Three-spin clusters in a Heisenberg magnet on an open ladder of three rungs

Site i has spin sᵢ and spin vector Sᵢ (ħ = 1). Enclose the lowest eigenvalue E₀ of
  (a) H = S₁·S₂ + S₁·S₃ + S₂·S₄ − S₃·S₄ + S₃·S₅ + S₄·S₆ + S₅·S₆, with all spins 1/2
  (b) H = S₁·S₂ + 3S₁·S₃ + 3S₂·S₄ + 2S₃·S₄ + 3S₃·S₅ + 3S₄·S₆ + S₅·S₆, with all spins 1/2
  (c) H = 3S₁·S₂ + 3S₁·S₃ + 2S₂·S₄ + 3S₃·S₄ + 2S₃·S₅ + 3S₄·S₆ + 3S₅·S₆, with all spins 1/2

Bounds are rounded outwards (lower ones down, upper ones up). Percentages come from the rounded numbers as printed.

(a) Giving each term its own lowest eigenvalue, E₀ ≥ −19/4. On the doublets of three spins ½, the swaps 2Sᵢ·Sⱼ + ½ act as reflections in mirrors 60° apart. So a cluster with couplings u, v, w has the levels −(u + v + w)/4 ± R/2, with R² = u² + v² + w² − uv − uw − vw, and a quartet at (u + v + w)/4. Split H into these parts:
  −S₃·S₄ ≥ −1/4
  S₁·S₂ + S₁·S₃ has R² = 1 + 1 − 1 = 1, minimum −1
  S₂·S₄ + S₄·S₆ has R² = 1, minimum −1
  S₃·S₅ + S₅·S₆ has R² = 1, minimum −1
So E₀ ≥ −13/4 = −3.25.

For an upper bound, take 4a + 4b − c, where a = (1,2)(3,5)(4,6), b = (1,3)(2,4)(5,6), c = (1,5)(2,6)(3,4) are products of singlets (↑↓ − ↓↑)/√2. Between two of them, Sᵢ·Sⱼ is −3/4 or 3/4 times the overlap if their bonds link i to j in an odd or even number of steps, and otherwise 0. So
  ⟨a|H|a⟩ = (3/4)(−1 − 1 − 1) = −9/4
  ⟨a|b⟩ = 1/4, ⟨a|H|b⟩ = (3/16)(−1 − 1 − 1 + 1 − 1 − 1 − 1) = −15/16
  ⟨a|c⟩ = 1/4, ⟨a|H|c⟩ = (3/16)(−1 + 1 + 1 + 1 − 1 − 1 − 1) = −3/16
  ⟨b|H|b⟩ = (3/4)(−1 − 1 − 1) = −9/4
  ⟨b|c⟩ = 1/4, ⟨b|H|c⟩ = (3/16)(−1 − 1 − 1 + 1 + 1 + 1 − 1) = −3/16
  ⟨c|H|c⟩ = (3/4)(1) = 3/4
and ⟨H⟩ = [16·(−9/4) + 32·(−15/16) − 8·(−3/16) + 16·(−9/4) − 8·(−3/16) + 3/4]/[16 + 32·(1/4) − 8·(1/4) + 16 − 8·(1/4) + 1] = −393/148 ≤ −2.6554.

Hence −3.25 ≤ E₀ ≤ −2.6554, a gap of 22% of the trial energy's depth below the spectrum's mean (at 0). Numerically (uncertified) E₀ ≈ −2.6622, so the lower bound has 99% of the slack.

(b) Term by term, E₀ ≥ −12. Split H into these parts:
  S₁·S₂ + S₁·S₃ has R² = 1, minimum −1
  2S₁·S₃ + 2S₃·S₅ has R² = 4 + 4 − 4 = 4, minimum −2
  S₂·S₄ + S₃·S₄ has R² = 1, minimum −1
  2S₂·S₄ + 2S₄·S₆ has R² = 4, minimum −2
  S₃·S₄ + S₄·S₆ has R² = 1, minimum −1
  S₃·S₅ + S₅·S₆ has R² = 1, minimum −1
The shared terms add up: 1 + 2 = 3 for S₁·S₃, S₂·S₄; 2 + 1 = 3 for S₃·S₅, S₄·S₆; 1 + 1 = 2 for S₃·S₄. So E₀ ≥ −8.

For an upper bound, take 2a + 2b − c, where a = (1,2)(3,5)(4,6), b = (1,3)(2,4)(5,6), c = (1,6)(2,5)(3,4). So
  ⟨a|H|a⟩ = (3/4)(−1 − 3 − 3) = −21/4
  ⟨a|b⟩ = 1/4, ⟨a|H|b⟩ = (3/16)(−1 − 3 − 3 − 2 − 3 − 3 − 1) = −3
  ⟨a|c⟩ = −1/4, ⟨a|H|c⟩ = (−3/16)(−1 − 3 − 3 − 2 − 3 − 3 − 1) = 3
  ⟨b|H|b⟩ = (3/4)(−3 − 3 − 1) = −21/4
  ⟨b|c⟩ = −1/4, ⟨b|H|c⟩ = (−3/16)(−1 − 3 − 3 − 2 − 3 − 3 − 1) = 3
  ⟨c|H|c⟩ = (3/4)(−2) = −3/2
and ⟨H⟩ = [4·(−21/4) + 8·(−3) − 4·3 + 4·(−21/4) − 4·3 − 3/2]/[4 + 8·(1/4) − 4·(−1/4) + 4 − 4·(−1/4) + 1] = −183/26 ≤ −7.0384.

Hence −8 ≤ E₀ ≤ −7.0384, a gap of 14% of the trial energy's depth below the spectrum's mean (at 0). Numerically E₀ ≈ −7.0640, so the lower bound has 97% of the slack.

(c) Term by term, E₀ ≥ −57/4. Split H into these parts:
  (5/2)S₁·S₂ + (5/2)S₁·S₃ has R² = 25/4 + 25/4 − 25/4 = 25/4, minimum −5/2
  (1/2)S₁·S₂ + (1/2)S₂·S₄ has R² = 1/4 + 1/4 − 1/4 = 1/4, minimum −1/2
  (1/2)S₁·S₃ + (1/2)S₃·S₅ has R² = 1/4, minimum −1/2
  (3/2)S₂·S₄ + (3/2)S₃·S₄ has R² = 9/4 + 9/4 − 9/4 = 9/4, minimum −3/2
  (3/2)S₃·S₄ + (3/2)S₄·S₆ has R² = 9/4, minimum −3/2
  (3/2)S₃·S₅ + (3/2)S₅·S₆ has R² = 9/4, minimum −3/2
  (3/2)S₄·S₆ + (3/2)S₅·S₆ has R² = 9/4, minimum −3/2
Here 5/2 + 1/2 = 3 for S₁·S₂, S₁·S₃; 1/2 + 3/2 = 2 for S₂·S₄, S₃·S₅; 3/2 + 3/2 = 3 for S₃·S₄, S₄·S₆, S₅·S₆. So E₀ ≥ −19/2 = −9.5.

For an upper bound, take a + b + c, where a = (1,2)(3,4)(5,6), b = (1,2)(3,5)(4,6), c = (1,3)(2,4)(5,6). So
  ⟨a|H|a⟩ = (3/4)(−3 − 3 − 3) = −27/4
  ⟨a|b⟩ = 1/2, ⟨a|H|b⟩ = (3/8)(−3 − 3 − 2 − 3 − 3) = −21/4
  ⟨a|c⟩ = 1/2, ⟨a|H|c⟩ = (3/8)(−3 − 3 − 2 − 3 − 3) = −21/4
  ⟨b|H|b⟩ = (3/4)(−3 − 2 − 3) = −6
  ⟨b|c⟩ = 1/4, ⟨b|H|c⟩ = (3/16)(−3 − 3 − 2 − 3 − 2 − 3 − 3) = −57/16
  ⟨c|H|c⟩ = (3/4)(−3 − 2 − 3) = −6
and ⟨H⟩ = [−27/4 + 2·(−21/4) + 2·(−21/4) − 6 + 2·(−57/16) − 6]/[1 + 2·(1/2) + 2·(1/2) + 1 + 2·(1/4) + 1] = −375/44 ≤ −8.5227.

Hence −9.5 ≤ E₀ ≤ −8.5227, a gap of 11% of the trial energy's depth below the spectrum's mean (at 0). Numerically E₀ ≈ −8.6450, so the lower bound has 87% of the slack.